Which solvable potential comes closest to a harmonic trap with a Gaussian plug?

In the continuum in three dimensions, H = −½∇² + V(r) (ħ = 1, unit mass), with V(r) = r²/2 + e^(−0.5r²). With n radial nodes, bound the levels (n = 0, ℓ = 0), (n = 0, ℓ = 1), (n = 1, ℓ = 0) and (n = 0, ℓ = 2) by pointwise comparison with solvable potentials. Errors, in brackets, are relative to the kinetic energy.

Bounds are rounded outwards (lower ones down, upper ones up). Errors and the gap come from the printed numbers.

Let U be V plus the centrifugal term. If U − W ≥ c everywhere, min–max puts each level above c plus W's level, and U − W ≤ c puts it below. Each c is proved in interval arithmetic, for rounded parameters. Only some of the forms tried are listed. On each side the last is the best, leaving aside any that barely improves on a simpler one. Errors are measured from the middle of the node count's interval.

For n = 0, ℓ = 0, U = r²/2 + e^(−0.5r²), and a validated node count gives 2.0162 < E < 2.0163, with a kinetic energy near 0.624.
- The oscillator form, W = ½[s(s − 1)/r² + b²r²], has the level ½[b(4n + 2s + 1)]. With s = 1 and b = 0.788: W = 0.310472r² and U − W ≥ 0.7467, tightest at r ≈ 1.4. Adding ½[0.788·3] ≈ 1.1820 gives E ≥ 1.928 (14%).
- From below, the search found no gain from moving s away from 1 in the oscillator form.
- Pseudoharmonic, with s = 1.35 and b = 1: W = 0.23625/r² + 0.5r² and U − W ≤ 0.3759, tightest at r ≈ 0.92. Adding ½[1·3.7] ≈ 1.8500 gives E ≤ 2.226 (34%).
- The trigonometric Rosen–Morse form, W = ½[s(s − 1)α²/sin²(αr) − bα cot(αr)], has the level ½[−b²/(2n + 2s)² + α²(n + s)²] inside a wall at π/α. With α = 1.1, s = 1.38 and b = 1.33: W = 0.317262/sin²(1.1r) − 0.7315 cot(1.1r) and U − W ≤ 1.1306, tightest at r ≈ 0.69 and 1.9. Adding ½[1.518² − (1.33/2.76)²] ≈ 1.0361 gives E ≤ 2.167 (24%).
The gap is 38%. This is how far the two best curves lie from U:
r | 0.35 | 0.71 | 1.2 | 1.8 | 2.4
probability inside r | 2% | 15% | 49% | 86% | 98%
oscillator, below | 0.217 | 0.126 | 0.013 | 0.065 | 0.401
trigonometric Rosen–Morse, above | 0.573 | 0.004 | 0.075 | 0.007 | 0.901

For n = 0, ℓ = 1, U = r²/2 + e^(−0.5r²) + 1/r², and a validated node count gives 2.8426 < E < 2.8427, with a kinetic energy near 1.11.
- Oscillator, with s = 2 and b = 0.873: W = 1/r² + 0.3810645r² and U − W ≥ 0.5794, tightest at r ≈ 1.7. Adding ½[0.873·5] ≈ 2.1825 gives E ≥ 2.761 (7.4%).
- Oscillator, with s = 2 and b = 1: W = 1/r² + 0.5r² and U − W ≤ 1, tightest at r = 0. Adding ½[1·5] ≈ 2.500 gives E ≤ 3.50 (59%).
- Pseudoharmonic, with s = 2.41 and b = 1: W = 1.69905/r² + 0.5r² and U − W ≤ 0.0189, tightest at r ≈ 1.4. Adding ½[1·5.82] ≈ 2.9100 gives E ≤ 2.929 (7.8%).
- Trigonometric Rosen–Morse, with α = 0.82, s = 2.61 and b = 3.66: W = 1.41274602/sin²(0.82r) − 1.5006 cot(0.82r) and U − W ≤ 0.8687, tightest at r ≈ 1.1 and 2.1. Adding ½[2.1402² − (3.66/5.22)²] ≈ 2.0444 gives E ≤ 2.914 (6.4%).

For n = 1, ℓ = 0, U = r²/2 + e^(−0.5r²), and a validated node count gives 3.831 < E < 3.832, with a kinetic energy near 1.65.
- Oscillator, with s = 1 and b = 0.92: W = 0.4232r² and U − W ≥ 0.441, tightest at r ≈ 1.9. Adding ½[0.92·7] ≈ 3.220 gives E ≥ 3.66 (10%).
- Oscillator, with s = 1 and b = 1: W = 0.5r² and U − W ≤ 1, tightest at r = 0. Adding ½[1·7] ≈ 3.500 gives E ≤ 4.50 (41%).
- Pseudoharmonic, with s = 1.35 and b = 1: W = 0.23625/r² + 0.5r² and U − W ≤ 0.376, tightest at r ≈ 0.92. Adding ½[1·7.7] ≈ 3.850 gives E ≤ 4.23 (24%).
- Trigonometric Rosen–Morse, with α = 0.89, s = 1.54 and b = 2.65: W = 0.32935518/sin²(0.89r) − 1.17925 cot(0.89r) and U − W ≤ 1.742, tightest at r ≈ 0.58 and 2.5. Adding ½[2.2606² − (2.65/5.08)²] ≈ 2.419 gives E ≤ 4.17 (21%).

For n = 0, ℓ = 2, U = r²/2 + e^(−0.5r²) + 3/r², and a validated node count gives 3.7292 < E < 3.7293, with a kinetic energy near 1.62.
- Oscillator, with s = 3 and b = 0.92: W = 3/r² + 0.4232r² and U − W ≥ 0.4413, tightest at r ≈ 1.9. Adding ½[0.92·7] ≈ 3.2200 gives E ≥ 3.661 (4.2%).
- The Morse form, W = ½[α²b²(e^(−2α(r − s)) − 2e^(−α(r − s)))], has the level ½[−α²(b − n − ½)²] if b > n + ½, on the whole line, which only lowers it. With α = 0.47, s = 1.68 and b = 9.07: W = 9.086158205[e^(−0.94(r − 1.68)) − 2e^(−0.47(r − 1.68))] and U − W ≥ 11.7876, tightest at r ≈ 1.3 and 2.2. Adding ½[−(0.47·8.57)²] ≈ −8.1120 gives E ≥ 3.675 (3.3%).
- Oscillator, with s = 3 and b = 1: W = 3/r² + 0.5r² and U − W ≤ 1, tightest at r = 0. Adding ½[1·7] ≈ 3.500 gives E ≤ 4.50 (48%).
- Trigonometric Rosen–Morse, with α = 0.67, s = 3.92 and b = 7.55: W = 2.56914448/sin²(0.67r) − 2.52925 cot(0.67r) and U − W ≤ 0.7907, tightest at r ≈ 1.4 and 2.4. Adding ½[2.6264² − (7.55/7.84)²] ≈ 2.9853 gives E ≤ 3.776 (2.9%).
- Pseudoharmonic, with s = 3.36 and b = 1.01: W = 3.9648/r² + 0.51005r² and U − W ≤ −0.1245, tightest at r ≈ 1.6. Adding ½[1.01·7.72] ≈ 3.8986 gives E ≤ 3.775 (2.8%).

By these comparisons, the step from (n = 0, ℓ = 2) up to (n = 1, ℓ = 0) is between −0.12 and 0.50, which leaves their order open.